Temple's bound by hand for the lowest Pᵉ level of charges −3, −1, +6 with masses 2, 1, 18

Particles 1, 2 and 3 have charges −3, −1, +6 and masses 2, 1, 18, and move in continuous space. With ħ = 1,
H = p₁²/4 + p₂²/2 + p₃²/36 − 18/r₁ − 6/r₂ + 3/r₁₂,
where r₁ and r₂ are measured from particle 3 and p₃ = −p₁ − p₂.
The Pᵉ sector has L = 1 and even parity. It has no s orbitals, so its continuum starts at E∞ = −72.9, the 2p energy of the pair (1, 3), whose reduced mass is 1.8. Enclose its lowest level E₁ with a single exponential, relative to the binding energy B = E∞ − E₁.

Bounds are rounded outwards (lower ones down, upper ones up). Gaps and the final percentages come from the printed numbers.

Removing the recoil. Particle 3's kinetic energy and a share of particle 1's attraction form a hydrogenic problem, with no s wave in this sector, so p₃²/36 − 1.8/r₁ ≥ −18 × 1.8²/8. That leaves an atom with a fixed centre:
H ≥ H′ = p₁²/4 + p₂²/2 − 16.2/r₁ − 6/r₂ + 3/r₁₂ − 7.29

The next level. Removing the positive term 3/r₁₂ lowers the first levels to −77.4 (2p2p), −74.9 (2p3p), −74.025 (2p4p) and −73.62 (2p5p). On 2p2p, 2p3p and 2p4p, r₁₂ has the matrix D ≈ [0.85013, −0.29088, −0.12112; −0.29088, 2.0909, −0.62461; −0.12112, −0.62461, 3.8376], and by Cauchy–Schwarz 1/r₁₂ is at least the operator that is D⁻¹ on them and 0 elsewhere (Bazley's projection). Adding 3D⁻¹ to their energies gives [−73.6397, 0.5871, 0.2142; 0.5871, −73.3002, 0.2789; 0.2142, 0.2789, −73.1911], with eigenvalues −74.0811, −73.4139 and −72.6360. 2p5p and the higher states stay put, so, rounding down, E₂ ≥ −73.62. With no level in between, (H − E₁)(H + 73.62) ≥ 0, which is Temple's E₁ ≥ ⟨H⟩ − σ²/(−73.62 − ⟨H⟩) for a state with ⟨H⟩ < −73.62 and variance σ².

An uncorrelated function. Take φ = A exp(−16.2r₁ − 1.2r₂), with wⱼ = xⱼ + iyⱼ, A = w₁z₂ − z₁w₂ and θᵢ the angle at particle i:
Hφ/φ = −73.66 − 52/(15r₂) + 3/r₁₂ − 1.08 cos θ₃.
Here ⟨1/r₂⟩ = 0.6, ⟨1/r₁₂⟩ ≈ 0.59679 and ⟨cos θ₃⟩ = 0, so ⟨H⟩ ≈ −73.66000 − 2.08000 + 1.79037 = −73.94963, which rounds up to −73.9496. Also ⟨1/r₁₂²⟩ ≈ 0.47266, ⟨1/r₂²⟩ = 0.48, ⟨1/(r₂r₁₂)⟩ ≈ 0.47358, ⟨cos² θ₃⟩ = 0.2 and ⟨cos θ₃/r₁₂⟩ ≈ 0.014259. The covariances of 1/r₂, 1/r₁₂ and cos θ₃ are
[0.1200, 0.1155, 0; 0.1155, 0.1165, 0.01426; 0, 0.01426, 0.2000].
Weighted by the coefficients in Hφ/φ, the diagonal gives 1.442 + 1.049 + 0.233 and the cross terms −2.495, so σ² ≈ 0.229. Subtracting 0.229/0.3296 gives −74.645 ≤ E₁ ≤ −73.9496.

A correlated function. Take φ = A exp(−16.2r₁ − 1.2r₂ − 0.1r₁₂):
Hφ/φ = −73.6675 − 52/(15r₂) + 3.3/r₁₂ − 0.81 cos θ₁ − 0.12 cos θ₂ − 1.08 cos θ₃.
Here ⟨1/r₂⟩ ≈ 0.649688, ⟨1/r₁₂⟩ ≈ 0.646252, ⟨cos θ₁⟩ ≈ 0.0736114, ⟨cos θ₂⟩ ≈ 0.993754 and ⟨cos θ₃⟩ ≈ 0.00613428, so ⟨H⟩ ≈ −73.667500 − 2.252252 + 2.132632 − 0.059625 − 0.119250 − 0.006625 = −73.97262, which rounds up to −73.9726. The covariances of 1/r₂, 1/r₁₂, cos θ₁, cos θ₂ and cos θ₃ are
[0.140461, 0.134775, 0.0166389, −0.00355354, −2.19354e-5; 0.134775, 0.136440, −2.56823e-4, −0.00346711, 0.0166389; 0.0166389, −2.56823e-4, 0.199273, −4.28038e-4, −0.197486; −0.00355354, −0.00346711, −4.28038e-4, 2.44591e-4, −4.38709e-4; −2.19354e-5, 0.0166389, −0.197486, −4.38709e-4, 0.200070].
Weighted by the coefficients in Hφ/φ, the diagonal gives 1.688029 + 1.485832 + 0.130743 + 0.000004 + 0.233362 and the cross terms −3.453530, so σ² ≈ 0.08444. Subtracting 0.08444/0.3526 gives −74.213 ≤ E₁ ≤ −73.9726.

For scale, a separate calculation with 111 Hylleraas terms gives −73.9863330 ≤ E₁ ≤ −73.9863238, whose upper end gives B ≈ 1.09. These are several choices of exp(−αr₁ − βr₂ + γr₁₂), some tuned on a coarse grid:
choice | α, β, γ | E₁ ≤ | σ² | E₁ ≥ | gap/B
hydrogenic | 16.2, 54/19, 0 | −73.017 | 5.52 | none, as ⟨H⟩ > −73.62 | –
tuned for ⟨H⟩ at γ = 0 | 16.2, 1.4, 0 | −73.9807 | 0.2619 | −74.707 | 0.67
tuned for Temple at γ = 0 | 16.2, 1.2, 0 | −73.9496 | 0.229 | −74.645 | 0.64
tuned for ⟨H⟩ | 16.2, 1.4, −0.05 | −73.984 | 0.143 | −74.377 | 0.36
tuned for Temple | 16.2, 1.2, −0.1 | −73.9726 | 0.08444 | −74.213 | 0.22
exact cusps | 16.2, 54/19, 1 | −73.546 | 21.9 | none, as ⟨H⟩ > −73.62 | –

One more term, ψ = (1 + t f) A exp(−16.2r₁ − 1.2r₂ − 0.1r₁₂), with t chosen for the lower bound:
f | t | E₁ ≤ | σ² | E₁ ≥ | gap/B
r₂² | 0.031 | −73.949 | 0.0818 | −74.198 | 0.23
The table leaves out f = r₁₂, r₁₂², r₁r₂ cos θ₃, (r₁ − r₂)², r₁r₂, r₁, r₂ and (r₁₂ − r₂), each of which removes under 3% of the lower bound's error. For f = r₂², in Lehmann's form, E₁ ≥ −73.62 + ‖(H + 73.62)ψ‖²/⟨ψ|H + 73.62|ψ⟩ ≈ −73.62 − (0.2088 + 1.139t + 5.405t²)/(0.3526 + 2.542t + 0.05107t²), which at t = 0.031 is at least −74.198.

Measured from −73.9863238, that function's upper bound is 3.4% of B higher and its lower bound 19% lower, against 310% without repulsion. Bazley's small matrix itself gives E₁ ≥ −74.082, which is 8.8% lower, and so beats every Temple bound from these one- and two-term functions.